Weighted clusters for the spin-1 XY model on a bond-depleted square lattice, J = (1, 1), Δ = 0

Spins 1 sit on an infinite square lattice with 1/4 of its bonds removed. Its 2D cell has eight sites (A1 to A4, B1 to B4), and A3(1,0) is A3 shifted by (1,0) cells. Each cell's twelve bonds form two symmetry classes:
class 1, J₁ = 1: A1–B1, A1–B4, A2–B2, A2–B3, A3–B2, A3–B3, A4–B1, A4–B4 (making squares)
class 2, J₂ = 1: A1–A2, A1–A3(1,0), A2–A4(0,1), A3–A4(−1,1) (making squares)
H = Σ J (SˣᵢSˣⱼ + SʸᵢSʸⱼ + Δ SᶻᵢSᶻⱼ) counts each bond once, with Δ = 0 and ħ = 1. Bound the ground-state energy per site, e.

Bounds are rounded outwards (lower ones down, upper ones up), and the levels in the term-by-term sum down. Unless stated otherwise, gaps and percentages come from the printed numbers.

Let t₁, t₂ be the means of ⟨SˣSˣ + SʸSʸ⟩ over each class and z₁, z₂ those of ⟨SᶻSᶻ⟩ over each class. Then e = t₁ + 0.5 t₂. One bond splits by its total Sᶻ, with levels ±√2, 0, −1, 1, 0. Term by term, e ≥ −(3/2) × 1.4143 > −2.1215.

Any state bounds e from above. These repeat a unit along the given cell vectors, perhaps with commuting or disjoint gates on top, so that interval arithmetic can evaluate them on the infinite lattice.
optimized unit | repeated by | e ≤
eight unentangled spins | (1,0) (0,1) | −1.5 + 10⁻⁶
eight spins with 12 commuting gates exp(−iθSᶻSᶻ), one a bond, in local axes | (1,0) (0,1) | −1.5662
two 8-site clusters | (1,1) (1,−1) | −1.5645
one 8-site cluster joined by one 3-site gate | (1,0) (0,1) | −1.5759

For Anderson's cluster bound, spread one cell's total couplings, 8 for t₁, 4 for t₂, 0 for z₁ and 0 for z₂, over the matching terms in a cluster, to make an operator W. Averaged over its symmetry copies, ⟨W⟩ = 8e in the ground state, so e ≥ λ/8 for its lowest eigenvalue λ. The weights can be tuned, and other terms added with weights that cancel over equivalent places, since neither changes that average. These are five of 35 clusters tried with tuned weights, each the best trade-off of bound and simplicity in its size range, except IV, picked as a weaker contrast:
I, a class-1 bond with two of its four neighbours: A1, B1, A2, B4
II, A1 with its four neighbours: A1, A2, A3(1,0), B1, B4
III, A1 with its four neighbours and two further sites: A1, A2, A3(1,0), A4(0,1), B1, B4, A4
IV, B1 with its two neighbours and four further sites: B1, A1, A4, A2, A2(0,−1), A3(1,0), A3(1,−1)
V, A1 with its four neighbours and four further sites: A1, A2, A3(1,0), A4(0,1), B1, B4, A4, B2, B2(1,0)

The table has certified lower bounds on e, with the number of free weights in brackets. The gap is from a row's best bound to the best trial state's energy, relative to that energy's magnitude, 1.5759.
cluster | sites | bonds by class | equal weights | tuned weights | added one- and two-site terms | added three-site terms | gap | seconds
I | 4 | 2+1 | −1.7321 | −1.7321 (2) | −1.7282 (5) | −1.7282 (7) | 9.7% | 0.1
II | 5 | 2+2 | −1.6854 | none free | −1.6820 (1) | none free | 6.7% | 0.2
III | 7 | 4+4 | −1.6799 | −1.6496 (4) | −1.6386 (12) | −1.6386 (31) | 4.0% | 1
IV | 7 | 2+4 | −1.6812 | −1.6812 (2) | −1.6797 (11) | −1.6797 (43) | 6.6% | 0.5
V | 9 | 6+4 | −1.6641 | −1.6334 (6) | −1.6232 (25) | not run | 3.0% | 10
On V, tuned weights close 35% of the gap from −1.6641 and added one- and two-site terms 12%.

Number the sites of V from 1 to 9. Each row's terms share its weight evenly.
for | terms | equal weight | mean in a ground state of that W | tuned weight
t₁ | 1–5, 1–6 | 8/3 | −1.090 | 6.1
t₁ | 2–8, 3–9 | 8/3 | −1.195 | 0.8
t₁ | 5–7, 6–7 | 8/3 | −1.157 | 1.1
t₂ | 1–2, 1–3 | 2 | −0.984 | 3.9
t₂ | 2–4, 3–4 | 2 | −1.083 | 0.1
z₁ | 1–5, 1–6 | 0 | −0.128 | −0.8
z₁ | 2–8, 3–9 | 0 | −0.218 | 0.3
z₁ | 5–7, 6–7 | 0 | −0.191 | 0.5
z₂ | 1–2, 1–3 | 0 | −0.072 | −0.6
z₂ | 2–4, 3–4 | 0 | −0.127 | 0.6
Equal weights let t₁ be −1.195 on 2–8 but −1.090 on the equivalent 1–5. Tuning gives these two terms the weights 0.40 and 3.1, and both means become −1.110 in a mixture of the tuned W's lowest states. For total Sᶻ = 0, 1, 2, 3, 4, W's lowest levels are −13.0677, −13.0514, −12.9404, −12.6452, −12.0631, and no other sector goes below the least of them. With these rounded weights, interval Cholesky factorization proves W ≥ −13.0678, so e ≥ −1.6335. The table's −1.6334 comes from a separate certificate, with the weights tuned to seven decimals.

That optimum still tells apart operators that the lattice makes equivalent. Added terms equalize the sets (a), (b) and (c) in turn, each the best of up to four tried, using five of the 19 further free weights.
set | added terms | mean just before its turn | weight
(a) | SˣSˣ + SʸSʸ on 1–8, 1–9 | 0.948 | −1
(a) | SˣSˣ + SʸSʸ on 2–5, 3–6 | 1.018 | 1
(b) | SˣSˣ + SʸSʸ on 1–4 | 0.931 | −0.4
(b) | SˣSˣ + SʸSʸ on 2–3 | 1.042 | 0.4
(c) | (Sᶻ₁)² | 0.493 | 0.3
(c) | (Sᶻ₂)², (Sᶻ₃)² | 0.460 | −0.3
(c) | (Sᶻ₄)² | 0.451 | 0
(c) | (Sᶻ₇)² | 0.490 | 0
The ten earlier weights are now 7.4, −0.2, 0.8, 4.3, −0.3, −1.1, 0.4, 0.7, −0.3, 0.3. With this rounding, W ≥ −13.0073, so e ≥ −1.6260, a gain of 0.0075. With unrounded weights, the three steps bring 56%, 35% and 9% of the gain. The table's −1.6232 comes from a separate certificate, with all 25 free weights tuned to seven decimals.

The best lower bound is the table's entry for V with added one- and two-site terms, whose certificate isn't printed. So −1.6232 ≤ e ≤ −1.5759, which is 0.0759 to 0.1232 below the unentangled state's −1.5. Quantum Monte Carlo on 800 sites at temperature 1/20 gives an uncertified −1.5886 ± 0.0004, 73% of the way from the lower bound to the upper.
uncertified mean | optimum of cluster V | best trial state | difference × coefficient in e
t₁ | −1.0952 | −1.0790 | 0.0162
t₂ | −1.0558 | −0.9939 | 0.0310
z₁ | −0.1163 | −0.1037 | 0.0000
z₂ | −0.0885 | −0.0598 | 0.0000
The last column adds up to 0.0472, which differs from cluster V's gap of 0.0473 owing to rounding.

Retuning cluster III, without added terms, at other values of Δ gives these bounds, beside its uncertified means:
Δ | e ≥ | t₁ | t₂ | z₁ | z₂
−0.6 | −1.5513 | −1.09 | −1.08 | −0.10 | −0.09
−0.4 | −1.5810 | −1.10 | −1.08 | −0.11 | −0.09
−0.2 | −1.6137 | −1.11 | −1.08 | −0.12 | −0.10
0.2 | −1.6890 | −1.11 | −1.07 | −0.16 | −0.10
0.4 | −1.7326 | −1.11 | −1.05 | −0.18 | −0.11
0.8 | −1.8363 | −1.09 | −1.01 | −0.24 | −0.12
Used as a trial state at another Δ, the original ground state has energy e + (z₁ + 0.5 z₂)(Δ), which can't be below that row's bound. Since e ≤ −1.5759, Δ = 0.8 gives z₁ + 0.5 z₂ ≥ (−1.8363 + 1.5759)/0.8 ≥ −0.326 and Δ = −0.6 gives z₁ + 0.5 z₂ ≤ (−1.5513 + 1.5759)/(−0.6) ≤ −0.041.